Relaxation rate of a facilitated spin chain with a softened constraint

In equilibrium the sites of an infinite chain independently hold 0 or 1, with probabilities 1/5 and 4/5. Site i is redrawn at rate 1 if at least one of the sets {i + 1, i + 2} and {i + 2, i + 3} holds only 1's, and at rate 1/10 otherwise. Bound the generator's gap Δ.

All bounds are rounded outwards (lower ones down, upper ones up). The percentage width comes from the printed bounds, as does the percentage after “at least”, which is rounded down.

Minus the generator is H = Σhᵢ, where hᵢ = g(1 − average over site i), and the rate g depends on the context, which is written with a dot for that site. Comparison with independent sites gives Δ ≥ 1/10.

On 2 free sites (in parentheses) between fixed ones, the nonzero blocks of H are
(00,01,10,11)000 (and 2 more with this spectrum): [[8,−4,−4,0], [−1,5,0,−4], [−1,0,5,−4], [0,−1,−1,2]]/50, eigenvalues 0, 1/10 (×2), 1/5
(00,01,10,11)011: [[44,−40,−4,0], [−10,14,0,−4], [−1,0,41,−40], [0,−1,−10,11]]/50, eigenvalues 0, 1/10, 1, 11/10
(00,01,10,11)100 (and 1 more with this spectrum): [[8,−4,−4,0], [−1,41,0,−40], [−1,0,5,−4], [0,−10,−1,11]]/50, characteristic polynomial x(10x − 1)(500x² − 600x + 91), eigenvalues 0, 1/10, (30 − √445)/50, (30 + √445)/50
(00,01,10,11)110 (and 1 more with this spectrum): [[8,−4,−4,0], [−1,5,0,−4], [−1,0,5,−4], [0,−1,−1,2]]/5, eigenvalues 0, 1 (×2), 2

On 3 free sites, the slowest blocks of H are
(000,001,010,011,100,101,110,111)000 (and 2 more with this spectrum): [[12,−4,−4,0,−4,0,0,0], [−1,9,0,−4,0,−4,0,0], [−1,0,9,−4,0,0,−4,0], [0,−1,−1,42,0,0,0,−40], [−1,0,0,0,9,−4,−4,0], [0,−1,0,0,−1,6,0,−4], [0,0,−1,0,−1,0,6,−4], [0,0,0,−10,0,−1,−1,12]]/50, characteristic polynomial x(10x − 1)²(5x − 1)²(6250x³ − 9375x² + 3275x − 312), eigenvalues 0, 1/10 (×2), 0.163, 1/5 (×2), 0.293, …
(000,001,010,011,100,101,110,111)011: [[48,−40,−4,0,−4,0,0,0], [−10,18,0,−4,0,−4,0,0], [−1,0,45,−40,0,0,−4,0], [0,−1,−10,51,0,0,0,−40], [−1,0,0,0,45,−40,−4,0], [0,−1,0,0,−10,15,0,−4], [0,0,−1,0,−1,0,42,−40], [0,0,0,−10,0,−1,−10,21]]/50, eigenvalues 0, 1/10, 0.177, 0.645, 1, …

A short certificate, checked exactly, is M = 0.2{h₁,h₂} + 0.8{h₃,h₄} + 0.2{h₁,h₃} + 0.8{h₂,h₄} + {h₁,h₄} + ΣᵢΣ_P aᵢ(P) g(P) Pᵢ ≥ 0, where h = Σg(P) P, with one projector P for each context:
context | g | a₁, a₂, a₃, a₄ | g − Σa
·000 | 1/10 | −0.05, −0.05, 0, 0.01 | 0.19
·001 | 1/10 | 0, −0.1, 0, 0.01 | 0.19
·010 | 1/10 | −0.15, 0.05, 0, 0.01 | 0.19
·011 | 1 | 0.6, 0.4, −0.35, 0.16 | 0.19
·100 | 1/10 | −0.02, −0.1, 0.01, 0.02 | 0.19
·101 | 1/10 | −0.01, −0.1, 0.01, 0.01 | 0.19
·110 | 1 | 0.2, 0.4, 0.1, 0.11 | 0.19
·111 | 1 | 0.05, 0.5, 0.15, 0.11 | 0.19
The anticommutators have total weight 1 at each distance up to 3, as in H², and farther terms commute and have products ≥ 0. So the translates of M add up to at most H² − 0.19H, and Δ ≥ 0.19.

Upper bounds. A test function Σₓe^(ikx)uₓ gives Δ ≤ f/S, its Dirichlet form over its variance, per site. Below, [w] is 1 where the string w occurs and 0 elsewhere. For u = [1010] at k = π, f sums probability × rate × |change|² over one direction of each move that contributes: 00(1→0)010 16/15625 × 1/50 × 1; 10(1→0)00 16/3125 × 1/50 × 1; 10(1→0)010 64/15625 × 1/50 × 4; 10(1→0)011 256/15625 × 1/5 × 1; 001(1→0)010 64/78125 × 1/50 × 1; 001(1→0)10 64/15625 × 1/50 × 1; 101(1→0)00 64/15625 × 1/50 × 1; 101(1→0)010 256/78125 × 1/50 × 4; 101(1→0)011 0.01311 × 1/5 × 1; 101(1→0)10 256/15625 × 1/50 × 4; 101(1→0)11 0.06554 × 1/5 × 1; 11(1→0)010 256/15625 × 1/50 × 1; 11(1→0)10 256/3125 × 1/50 × 1. S is the Fourier sum of the covariances at all distances, and both come from unrounded values. The best few distinct bounds from each length of string, with k the best multiple of π/2 or π/3 for each u:
u | mean | covariance at distance 0, 1, … | k | S | f | Δ ≤
[0] | 1/5 | 4/25 | 0 | 4/25 | 0.1266 | 0.792
[10] | 4/25 | 84/625, −16/625 | π | 116/625 | 0.1575 | 0.849
[11] | 16/25 | 144/625, 64/625 | 0 | 272/625 | 0.374 | 0.860
[010] | 4/125 | 484/15625, −16/15625, 64/15625 | π | 644/15625 | 0.02796 | 0.679
[110] | 16/125 | 0.112, −256/15625, −256/15625 | π/2 | 0.1444 | 0.1042 | 0.722
[1010] | 16/625 | 0.0249, −0.000655, 0.00344, −0.000655 | π | 0.03445 | 0.02318 | 0.673
[01010] | 16/3125 | 0.00509, −0.0000262, 0.000793, −0.0000262, … | π | 0.00699 | 0.00517 | 0.740
[101010] | 64/15625 | 0.00408, −0.0000168, 0.000639, −0.0000168, … | π | 0.00563 | 0.00425 | 0.755
Optimizing u on 2, 3, 7, 9 sites (2, 4, 64, 256 parameters, 0.4 s) gives Δ ≤ 0.787, 0.555, 0.459, 0.452.

Lower bounds. Let εₘ be the least nonzero level of m consecutive terms with the worst fixed boundary. Terms more than 3 apart commute, so their products are ≥ 0, and ‖h‖ ≤ 1. Squaring the block and adding its translates, as Knabe did, then gives Δ ≥ (mεₘ − 3²)/(m − 3), which no length below makes positive. More flexibly, a semidefinite program makes Σᵢⱼhᵢhⱼ/(m − |i − j|) − γΣhᵢ/m + Y⊗1 − 1⊗Y ≥ 0 on the block, where Y acts on the excited states of m − 1 terms, within each class of strings that they connect. Over all translates Y cancels and only distant products are missing, so H² ≥ γH and Δ ≥ γ.
m | largest matrix | εₘ ≥ | that boundary | unknowns in Y | γ | seconds
4 | 16 | 1/10 | …000 | 224 | 0.230 | 0.07
5 | 32 | 1/10 | …000 | 960 | 0.327 | 0.4
6 | 64 | 1/10 | …000 | 3968 | 0.364 | 15
7 | 128 | 0.099999 | …000 | – | not run | 0.07
8 | 256 | 0.099999 | …000 | – | not run | 0.3

What mattered at m = 5. Each version of that inequality is limited by a worst block state (uncertified), whose products at distance 0, 1, … add up to about the best γ, in units of its energy. With Y = 0 it has ≈0, ≈0, ≈0, 44, 56% of its energy on successive terms (averaged over degenerate states), whereas Y forces equal shares.
version | % of its energy in the leading contexts | products by distance | γ
Y = 0 | ·100: 29, ·101: 29, ·000: 16, ·001: 16, the rest: 11 (100% in all before rounding) | 0.1000, ≈0, ≈0, ≈0, ≈0 | 0.0999
no products beyond distance 3 | ·101: 58, ·100: 16, ·001: 15, ·000: 5, the rest: 6 | 0.149, ≈0, 0.084, −0.001 | 0.231
full | ·100: 29, ·101: 25, ·010: 16, ·000: 14, the rest: 16 | 0.196, 0.008, 0.027, 0.050, 0.047 | 0.327

So 0.364 ≤ Δ ≤ 0.452, a width of 19% of the upper bound. The level ε₈ ≤ 0.100001, with ≈0, ≈0, ≈0, ≈0, ≈0, ≈0, 44, 56% of its energy on successive terms (averaged over its degenerate states), lies at least 72% below Δ: the ends put it inside the bulk gap.